Lowest level of a quantum-well structure with 100 meV barriers

In this cross-section the outer rectangles reach to infinity. The inner columns are 6, 5 and 5 nm wide, and the inner rows, from the top, 3, 4 and 8 nm high.

  1    2    3   [4]   5
  6    7   [8]  [9] [10]
 11   12  [13] [14]  15
[16] [17] [18] [19] [20]
 21  [22]  23  [24]  25

Brackets mark the well material, with V = 0 and effective mass m = 0.35. Elsewhere V = 100 meV and m = 0.4. Bound the lowest level E of −∇·c∇ + V in the plane, where c = (38.1/m) meV·nm², and its binding energy below the continuum of the quantum wells. Where is the coarse lower bound's slack?

Bounds, including those on the binding energy, are rounded outwards (lower ones down, upper ones up). Gaps and binding energies come from the printed bounds.

In meV and nm, c = 108.9 in the well and 95.25 outside. Motion along any one column or row costs at least that line's one-dimensional lowest level ε.

line | well widths | ε ≥
column 1, 6, 11, 16, 21 | 8 nm | 10.2
column 2, 7, 12, 17, 22 | unbounded | 0
column 3, 8, 13, 18, 23 | 15 nm | 3.6
column 4, 9, 14, 19, 24 | unbounded | 0
column 5, 10, 15, 20, 25 | 3 nm and 8 nm | 10.2
row 1, 2, 3, 4, 5 | 5 nm | 20.2
row 6, 7, 8, 9, 10 | unbounded | 0
row 11, 12, 13, 14, 15 | 10 nm | 7.1
row 16, 17, 18, 19, 20 | unbounded | 0
row 21, 22, 23, 24, 25 | 6 nm and 5 nm | 15.6

The outermost lines put the continuum's edge between 10.2058 and 10.2059. With ε as the potential along the other axis, and the smaller c throughout, the adiabatic bound is E ≥ 3.2 by columns and 4.1 by rows. Hard walls around a 10×15 nm rectangle give E ≤ 108.9×13π²/900 ≤ 15.6, too high to show binding.

Hersch's method gives each shared border its own number p, and adds p∫ψ² over that border to the energy on one side and −p∫ψ² on the other, which changes nothing in total. Each rectangle then separates into intervals with these Robin coefficients at their ends (c∂ψ/∂n + pψ = 0), and E is at least the lowest rectangle's level. The table gives each interval's two coefficients and its ground state, with rounded constants and coordinates measured within the rectangle, and adds up the exact levels, each rounded down.

rectangle | x ends: ground state | y ends: ground state | level ≥
1 | (open, −93): exp(0.976x) | (−9, open): exp(−0.0945y) | 100 − 90.9 − 0.9 = 8.2
2 | (93, −34): sinh(0.352x + 0.38) | (−88, open): exp(−0.924y) | 100 − 11.9 − 81.4 = 6.7
3 | (34, −49): cosh(0.516x + 0.85) | (−80, open): exp(−0.840y) | 100 − 25.4 − 67.2 = 7.4
4 | (49, 73): sin(0.383(5−x) + 0.52) | (−32, open): exp(−0.294y) | 15.9 − 9.5 = 6.4
5 | (−73, open): exp(−0.766x) | (−59, open): exp(−0.619y) | 100 − 56.0 − 36.6 = 7.4
6 | (open, −1): exp(0.0105x) | (−94, 9): cosh(0.991(3−y) + 0.096) | 100 − 0.1 − 93.6 = 6.3
7 | (1, −103): cosh(1.08x + 0.0097) | (7, 88): sin(0.433(3−y) + 0.44) | 100 − 111.4 + 17.8 = 6.4
8 | (103, −6): sin(0.219x + 0.23) | (−23, 80): sin(0.112(3−y) + 0.15) | 5.2 + 1.3 = 6.5
9 | (6, 48): sin(0.253(5−x) + 0.52) | (−18, 32): sinh(0.0713(3−y) + 0.25) | 6.9 − 0.6 = 6.3
10 | (−48, open): exp(−0.441x) | (47, 59): cos(0.508y − 0.70) | −21.2 + 28.0 = 6.8
11 | (open, 0): 1 | (−94, 94): exp(−0.987y) | 100 − 92.8 = 7.2
12 | (0, −67): cosh(0.704x) | (−65, −7): cosh(0.689(4−y) − 0.11) | 100 − 47.2 − 45.3 = 7.5
13 | (67, 0): cos(0.240(5−x)) | (−12, 23): sin(0.0417(4−y) + 0.19) | 6.2 + 0.1 = 6.3
14 | (0, 64): cos(0.237x) | (−10, 18): sin(0.0538(4−y) + 0.31) | 6.1 + 0.3 = 6.4
15 | (−64, open): exp(−0.672x) | (−67, −47): cosh(0.726(4−y) − 0.83) | 100 − 43.1 − 50.2 = 6.7
16 | (open, −17): exp(0.156x) | (63, 94): sin(0.293(8−y) + 0.33) | −2.7 + 9.3 = 6.6
17 | (17, −9): sinh(0.0240x + 0.16) | (26, 65): sin(0.244(8−y) + 0.39) | −0.1 + 6.5 = 6.4
18 | (9, −1): cos(0.111x − 0.64) | (71, 12): sin(0.216y + 0.32) | 1.3 + 5.0 = 6.3
19 | (1, 17): cos(0.164x − 0.056) | (31, 10): sin(0.183y + 0.57) | 2.9 + 3.6 = 6.5
20 | (−17, open): exp(−0.156x) | (77, 67): sin(0.289y + 0.39) | −2.7 + 9.1 = 6.4
21 | (open, −70): exp(0.735x) | (open, −63): exp(0.661y) | 100 − 51.5 − 41.7 = 6.8
22 | (70, 57): sin(0.345x + 0.49) | (open, −26): exp(0.239y) | 12.9 − 6.3 = 6.6
23 | (−57, −58): cosh(0.652x − 1.6) | (open, −71): exp(0.745y) | 100 − 40.6 − 53.0 = 6.4
24 | (58, 54): cos(0.376x − 0.96) | (open, −31): exp(0.285y) | 15.3 − 8.9 = 6.4
25 | (−54, open): exp(−0.567x) | (open, −77): exp(0.808y) | 100 − 30.7 − 62.3 = 7.0

Hence E ≥ 6.3, set by rectangles 6, 9, 13 and 18. Subdividing tightens this. Each row below uses the optimal p on its grid for the lower bound, and Rayleigh–Ritz with piecewise biquadratic functions for the upper one. Those end in exponential tails.

parts per inner side | per open side | numbers p | lower | upper | gap/binding | time
1 | 1 | 40 | 6.491 | 7.571 | 33% | 10 ms
2 | 2 | 180 | 6.752 | 6.972 | 6.7% | 30 ms
4 | 4 | 760 | 6.870 | 6.931 | 1.9% | 0.1 s
8 | 8 | 3120 | 6.911 | 6.928 | 0.52% | 0.8 s
16 | 17 | 13284 | 6.9229 | 6.9271 | 0.13% | 7.0 s

It binds by 3.2787 to 3.2830 meV (the table divides by the first), where the adiabatic bound allows 6.2 and the certificate 4.0.

With undivided rectangles, the best p makes all 25 levels equal, and their Lagrange multipliers act as probabilities. On the best trial state the 25 inequalities have a total slack of 6.9271 − 6.491 ≈ 0.44. The shares, uncertified, are:

rectangle | multiplier | trial probability | slack
19 | 23.9% | 26.3% | 10.3%
18 | 24.5% | 25.5% | 16.8%
17 | 12.8% | 11.7% | 15.8%
20 | 9.6% | 9.2% | 6.4%
14 | 8.3% | 8.4% | 3.2%
13 | 8.4% | 8.0% | 4.1%
16 | 2.8% | 2.4% | 0.9%
9 | 2.1% | 2.0% | 1.0%
24 | 1.9% | 1.6% | 3.3%
22 | 2.3% | 1.5% | 2.9%
8 | 1.4% | 1.4% | 0.6%
4 | 0.5% | 0.4% | 0.8%
23 | 0.3% | 0.4% | 6.8%
15 | 0.3% | 0.3% | 8.3%
12 | 0.2% | 0.3% | 9.0%
25 | 0.2% | 0.2% | 4.6%
10 | 0.2% | 0.1% | 0.7%
3 | 0.1% | 0.1% | 1.3%
21 | 0.1% | 0.1% | 2.5%
the other six together | 0.1% | 0.1% | 0.7%